Weighted Anderson clusters for a spin-½ Heisenberg strip with four sites, one square, three pentagons and one pendant spin per cell

Each cell n ∈ ℤ has spins aₙ, bₙ, cₙ and dₙ of length ½ (ħ = 1), and

H = Σₙ [aₙ·bₙ + aₙ·dₙ + aₙ·aₙ₊₁ + cₙ·aₙ₊₁ + cₙ·cₙ₊₁ + dₙ·cₙ₊₁].

Bound the ground-state energy per cell, e, by sharing each coupling among its copies in a finite cluster, equally and then optimally.

Gaps come from the printed, rounded bounds.

If the translates of K add up to H, then e is at least K's lowest level. All bounds are verified and rounded outwards. On the consecutive sites a₁, b₁, c₁, d₁, a₂, b₂, c₂ (written a₁…c₂), equal shares give

K = (1/2) (a₁·b₁ + a₂·b₂) + a₁·d₁ + a₁·a₂ + c₁·a₂ + c₁·c₂ + d₁·c₂.

The sectors of K begin at −2.293 for total spin ½ (14 multiplets), −1.903 for 3/2 (14), −0.528 for 5/2 (6) and 1.5 for 7/2 (1). So e ≥ −2.293.

On a₁…d₂, equal shares give

K = (1/2) (a₁·b₁ + a₂·b₂ + a₁·d₁ + a₂·d₂) + a₁·a₂ + c₁·a₂ + c₁·c₂ + d₁·c₂.

The sectors of K begin at −2.134 for total spin 0 (14 multiplets), −2.310 for 1 (28), −1.969 for 2 (20), −0.593 for 3 (7) and 1.5 for 4 (1). So e ≥ −2.310.

The lowest multiplet has ⟨a₁·b₁⟩ = −0.63 and ⟨a₂·b₂⟩ = −0.32; ⟨a₁·d₁⟩ = −0.01 and ⟨a₂·d₂⟩ = −0.32. To first order, moving part of a positive coupling to a copy with a higher mean raises the level. Optimizing and rounding gives

K = a₂·b₂ + 0.5 a₁·d₁ + 0.5 a₂·d₂ + a₁·a₂ + c₁·a₂ + c₁·c₂ + d₁·c₂.

The sectors of K begin at −2.228 for total spin 0, −2.228 for 1, −2.222 for 2, −0.804 for 3 and 1.5 for 4. So e ≥ −2.228. These shares leave b₁ out altogether. This cluster's −2.221 in the table below uses the shares before rounding.

Matrix-product states of bond dimension χ give e ≤ −1.519 (χ = 2), −1.789 (χ = 4), −1.882 (χ = 8), −1.905 (χ = 16), −1.913 (χ = 32) and −1.914 (χ = 48). For 11 of the 26 clusters tried, picked by their results, the table has the lower bound with equal shares, that level's total spin, and the bound with optimized shares. A gap is the distance to −1.914 as a fraction of |e| ≈ 1.914.

cluster | spins | states | equal shares | total spin | gap | optimized | gap | time
a₁…c₂ | 7 | 128 | −2.293 | ½ | 20% | −2.293 | 20% | 0.01 s
a₁…d₂ | 8 | 256 | −2.310 | 1 | 21% | −2.221 | 16% | 0.03 s
c₁…c₃ | 9 | 512 | −2.185 | ½ | 14% | −2.129 | 11% | 0.05 s
c₁…d₃ | 10 | 1024 | −2.226 | 0 | 16% | −2.128 | 11% | 0.1 s
a₁…c₃ | 11 | 2048 | −2.103 | ½ | 9.9% | −2.014 | 5.2% | 0.2 s
b₁…d₃ | 11 | 2048 | −2.226 | ½ | 16% | −2.128 | 11% | 0.1 s
c₁…a₄ | 11 | 2048 | −2.142 | ½ | 12% | −2.068 | 8.0% | 0.2 s
d₁…b₄ | 11 | 2048 | −2.235 | ½ | 17% | −2.146 | 12% | 0.2 s
d₁…c₄ | 12 | 4096 | −2.120 | 0 | 11% | −2.014 | 5.2% | 0.3 s
c₁…c₄ | 13 | 8192 | −2.083 | ½ | 8.8% | −1.998 | 4.4% | 0.6 s
c₁…d₄ | 14 | 16384 | −2.077 | 1 | 8.5% | −1.993 | 4.1% | 2 s

So −1.993 ≤ e ≤ −1.914. The lower bound comes from the row c₁…d₄, whose shares are listed below. Optimized, a₁…c₃ already beats the −2.077 of 14 spins with equal shares.

On c₁…d₄, the rounded shares below, listed from left to right, prove e ≥ −1.993. At the optimum, some state of the lowest level gives all copies of a term one mean. The means are uncertified.

term | copies' means at equal shares | new shares | common mean at the optimum | trial state
aₙ·bₙ | −0.47, −0.47, −0.44 | 0.24, 0.65, 0.11 | −0.509 | −0.563
aₙ·dₙ | −0.16, −0.20, −0.44 | 0.46, 0.48, 0.06 | −0.273 | −0.247
aₙ·aₙ₊₁ | −0.31, −0.26 | 0.54, 0.46 | −0.237 | −0.173
cₙ·aₙ₊₁ | −0.34, −0.22, −0.14 | 0.14, 0.44, 0.42 | −0.211 | −0.183
cₙ·cₙ₊₁ | −0.38, −0.13, −0.28 | 0.09, 0.52, 0.39 | −0.261 | −0.214
dₙ·cₙ₊₁ | −0.52, −0.58, −0.60 | 0.12, 0.72, 0.16 | −0.500 | −0.535

Periodic rings have the uncertified energies per cell −1.9601 for 3 cells (inside [−1.993, −1.914]) and −1.8797 for 4 (above).

With coupling J on dₙ·cₙ₊₁, the cluster a₁…d₂ has these rounded best shares. The upper bounds use χ ≤ 16.

J | equal-share bound | shares of aₙ·bₙ | aₙ·dₙ | e ≥ | e ≤
0.25 | −2.097 | 0.1, 0.9 | 0.1, 0.9 | −2.077 | −1.710
0.5 | −2.085 | 0.25, 0.75 | 0.3, 0.7 | −2.076 | −1.689
1.5 | −2.644 | 0, 1 | 0.75, 0.25 | −2.505 | −2.204
2 | −2.999 | 0, 1 | 1, 0 | −2.838 | −2.533